Relaxation rate of a facilitated spin chain with additive rates

In equilibrium the sites of an infinite chain independently hold 0 or 1, with probabilities 1/2 and 1/2. Site i is redrawn at a rate equal to the number of the sets {i − 1, i + 1}, {i − 1, i + 2} and {i + 1, i + 2, i + 3} that hold only 1's. Bound the generator's gap Δ.

All bounds are rounded outwards (lower ones down, upper ones up). The percentage after “at least” comes from the printed bounds, and is rounded down.

Minus the generator is H = Σhᵢ, where hᵢ = g(1 − average over site i), and the rate g depends on the context, which is written with a dot for that site. A site with 111 on its right is always mobile, so that string can spread to free any site, and only constants are invariant.

On 2 free sites (in parentheses) between fixed ones, the slowest blocks of H are
0(00,01,10,11)111: [[1,−1,0,0], [−1,2,0,−1], [0,0,3,−3], [0,−1,−3,4]]/2, characteristic polynomial x(2x³ − 10x² + 12x − 3), eigenvalues 0, 0.340, 1.32, 3.34
0(01,10,11)110: [[1,0,−1], [0,2,−2], [−1,−2,3]]/2, characteristic polynomial x(2x² − 6x + 3), eigenvalues 0, (3 − √3)/2, (3 + √3)/2
0(10,11)010 (and 5 more with this spectrum): [[1,−1], [−1,1]]/2, eigenvalues 0, 1
1(00,01,10,11)100 (and 1 more with this spectrum): [[1,0,−1,0], [0,2,0,−2], [−1,0,2,−1], [0,−2,−1,3]]/2, characteristic polynomial x(4x³ − 16x² + 17x − 4), eigenvalues 0, 0.329, 1.26, 2.41
1(00,01,10,11)110: [[1,0,−1,0], [0,3,0,−3], [−1,0,3,−2], [0,−3,−2,5]]/2, characteristic polynomial x(x³ − 6x² + 9x − 3), eigenvalues 0, 0.468, 1.65, 3.88
1(01,10,11)010 (and 1 more with this spectrum): [[1,0,−1], [0,1,−1], [−1,−1,2]]/2, eigenvalues 0, 1/2, 3/2

On 3 free sites, the slowest blocks of H are
0(000,001,010,011,100,101,110,111)111: [[1,−1,0,0,0,0,0,0], [−1,2,0,−1,0,0,0,0], [0,0,3,−3,0,0,0,0], [0,−1,−3,5,0,0,0,−1], [0,0,0,0,2,−1,−1,0], [0,0,0,0,−1,4,0,−3], [0,0,0,0,−1,0,4,−3], [0,0,0,−1,0,−3,−3,7]]/2, characteristic polynomial x(x − 2)(16x⁶ − 192x⁵ + 808x⁴ − 1472x³ + 1203x² − 390x + 36), eigenvalues 0, 0.150, 0.456, 1.32, 1.35, …
0(010,011,100,101,110,111)100 (and 1 more with this spectrum): [[1,−1,0,0,0,0], [−1,2,0,0,0,−1], [0,0,1,0,−1,0], [0,0,0,2,0,−2], [0,0,−1,0,2,−1], [0,−1,0,−2,−1,4]]/2, characteristic polynomial x(4x² − 6x + 1)(4x³ − 18x² + 21x − 6), eigenvalues 0, (3 − √5)/4, 0.427, 1.24, (3 + √5)/4, …

Upper bounds. A test function Σₓe^(ikx)uₓ gives Δ ≤ f/S, its Dirichlet form over its variance, per site. Below, [w] is 1 where the string w occurs and 0 elsewhere. For u = [000000] at k = 0, f sums probability × rate × |change|² over one direction of each move that contributes: 00000(1→0)111 1/512 × 1/2 × 1. S is the Fourier sum of the covariances at all distances. The best few distinct bounds from each length of string, with k the best multiple of π/2 or π/3 for each u:
u | mean | covariance at distance 0, 1, … | k | S | f | Δ ≤
[0] | 1/2 | 1/4 | 0 | 1/4 | 5/32 | 5/8
[00] | 1/4 | 3/16, 1/16 | 0 | 5/16 | 3/64 | 3/20
[01] | 1/4 | 3/16, −1/16 | π | 5/16 | 11/64 | 11/20
[000] | 1/8 | 7/64, 3/64, 1/64 | 0 | 15/64 | 1/128 | 1/30
[100] | 1/8 | 7/64, −1/64, −1/64 | π/2 | 9/64 | 5/128 | 5/18
[0000] | 1/16 | 15/256, 7/256, 3/256, 1/256 | 0 | 37/256 | 1/256 | 1/37
[00000] | 1/32 | 31/1024, 15/1024, 7/1024, 3/1024, … | 0 | 83/1024 | 1/512 | 2/83
[000000] | 1/64 | 63/4096, 31/4096, 15/4096, 7/4096, … | 0 | 177/4096 | 1/1024 | 4/177
Optimizing u on 2, 3, 7, 9 sites (2, 4, 64, 256 parameters, 0.5 s) gives Δ ≤ 0.148, 0.0331, 0.0162, 0.0133 at k = 0.

Lower bounds. Let εₘ be the least nonzero level of m consecutive terms with the worst fixed boundary. Terms more than 3 apart commute, so their products are ≥ 0, and ‖h‖ ≤ 3. Squaring the block and adding its translates, as Knabe did, then gives Δ ≥ (mεₘ − 3² × 3)/(m − 3), which no length below makes positive. More flexibly, a semidefinite program makes Σᵢⱼhᵢhⱼ/(m − |i − j|) − γΣhᵢ/m + Y⊗1 − 1⊗Y ≥ 0 on the block, where Y acts on the excited states of m − 1 terms, within each class of strings that they connect. Over all translates Y cancels and only distant products are missing, so H² ≥ γH and Δ ≥ γ.
m | largest matrix | εₘ ≥ | that boundary | unknowns in Y | γ | seconds
4 | 16 | 0.0715 | 0…111 | 224 | fails (≈ −0.33) | 0.1
5 | 32 | 0.0434 | 0…111 | 1008 | fails (≈ −0.076) | 0.7
6 | 64 | 0.0309 | 0…111 | 4231 | fails (≈ −0.017) | 17
7 | 128 | 0.0239 | 0…111 | – | not run | 0.08
8 | 256 | 0.0197 | 0…111 | – | not run | 0.4

So Δ ≤ 0.0133, and none of these lower bounds is positive. The level ε₈ exceeds Δ by at least 48%.